Lowest energy at 5/2 flux quanta per cell in a square lattice with plane group p4mm

A spinless charge in the infinite plane has H = (−i∇ − A)² + V, with

V = 0.4 C₁ + 0.4 C₂
C₁ = cos x + cos y
C₂ = cos 2x cos y + cos x cos 2y

Lengths are in units of a/2π and energies of (2πħ/a)²/2m, for a square of side a. Reciprocal vectors G = (h, j) have integer entries, and |G|² = h² + j². The field B = curl A is uniform, and B times the cell's area is 2π × 5/2. Bound the bottom E₀ of the spectrum.

Bounds are rounded outwards (lower ones down, upper ones up) unless marked ≈, and the factors exp(−X/2) and √(1 − exp(−X)) below are rounded up. Percentages come from the printed numbers.

The cell's area is 4π², so B ≈ 0.3978874, and without V the Landau levels are (2n + 1)B. Term by term, V ≥ v = −(0.4×2 + 0.4×2) = −1.6. Hence E₀ ≥ B + v ≥ −1.203. By the diamagnetic inequality, E₀ is also at least its value with no field, which plane waves put above −0.189. To mix the two, let K = (−i∇ − A)² ≥ B and write H = 0.3K + (0.7K + V). The bracket is at least the bottom of −0.7∇² + V, which plane waves put above −0.278. So E₀ ≥ 0.3B − 0.278 ≥ −0.159, better than either.

Let P project on the lowest Landau level. It turns a wave exp(iG·r) into exp(−X/2) times a unitary, with X = |G|²/2B. These are the waves of V and V²:

wave | G² | sum of coefficients' sizes ≤ | X | exp(−X/2) ≤
C₁ | 1 | 2 | 1.257 | 0.534
C₂ | 5 | 2 | 6.28 | 0.044
C₃ = cos x cos y | 2 | 1 | 2.513 | 0.285
C₄ = cos 2x + cos 2y | 4 | 2 | 5.0265 | 0.082
C₅ = cos 2x cos 2y | 8 | 1 | 10.1 | 0.007
C₆ = cos 3x cos y + cos x cos 3y | 10 | 2 | 12.6 | 0.002
C₇ = cos 4x + cos 4y | 16 | 2 | 20.1 | 0.001
C₈ = cos 3x cos 3y | 18 | 1 | 22.6 | 0.001
C₉ = cos 4x cos 2y + cos 2x cos 4y | 20 | 2 | 25.1 | 0.001

So ‖PVP‖ ≤ 0.8×0.534 + 0.8×0.044 = 0.4624. Each wave leaks out of the level with amplitude √(1 − exp(−X)), so the squared coupling to higher levels is at most (0.8×0.846 + 0.8×1)² ≤ 2.181. It's also at most ‖PV²P‖, and
V² = 0.24 + 0.72 C₃ + 0.28 C₄ + 0.32 C₅ + 0.24 C₆ + 0.04 C₇ + 0.08 C₈ + 0.04 C₉
makes that at most 0.24 + 0.72×0.285 + 0.56×0.082 + 0.32×0.007 + 0.48×0.002 + 0.08×0.001 + 0.08×0.001 + 0.08×0.001 ≤ 0.495. The two blocks of H are at least B − 0.4624 ≥ −0.0646 and 3B + v ≥ −0.4064. The 2×2 matrix with that diagonal and squared coupling 0.495 gives E₀ ≥ −0.960, which is no improvement. From above, the level's Gaussian state damps each wave by exp(−X). Centred at (1, 1)π, where C₁ ≈ −2.00 and C₂ ≈ −2.00, it gives E₀ ≤ 0.169.

The unitaries for (1, 0) and (0, 1) commute up to exp(±2πi × 2/5), so they reduce to 5×5 clock and shift matrices, times phases exp(iθ₁) and exp(iθ₂). Now let P keep N levels. At each θ, Ritz's method gives an upper bound. Any E < (2N + 1)B + v is a lower one if no eigenvalue falls below it on subtracting [PV²P − (PVP)²]/[(2N + 1)B + v − E] (Schur). The best state's energy is stationary in θ, so a grid of half-spacing δ misses it by at most ½Σ|V(G)|(|h| + |j|)²δ² ≈ 4.00δ², an allowance that the lower bounds include.

N | (2N + 1)B + v | E₀ ≥ | E₀ ≤ | width/(B − E₀) | allowance for θ | time
1 | −0.41 | −0.723 | 0.128 | 206% | 0.0049 | 0.2 s
2 | 0.39 | −0.286 | 0.078 | 88% | 0.0049 | 0.2 s
4 | 1.98 | −0.058 | 0.020 | 19% | 0.00054 | 1.7 s
8 | 5.16 | −0.0171 | −0.0097 | 1.8% | 6.0×10⁻⁵ | 4.7 s
20 | 14.71 | −0.014556 | −0.014470 | 0.021% | 6.0×10⁻⁵ | 25 s

So −0.014556 ≤ E₀ ≤ −0.014470, and the lattice lowers the energy by between 0.412357 and 0.412444. The lowest level's upper bound alone finds 65% of the proved 0.412357. At other fields:

flux quanta | B | E₀ | B − E₀
0 | 0 | [−0.189, −0.188] | [0.188, 0.189]
2 | 0.3183 | [−0.062, −0.061] | [0.379, 0.381]
5/2 | 0.3978874 | [−0.014556, −0.014470] | [0.412357, 0.412444]
6 | 0.9549 | [0.314, 0.316] | [0.638, 0.641]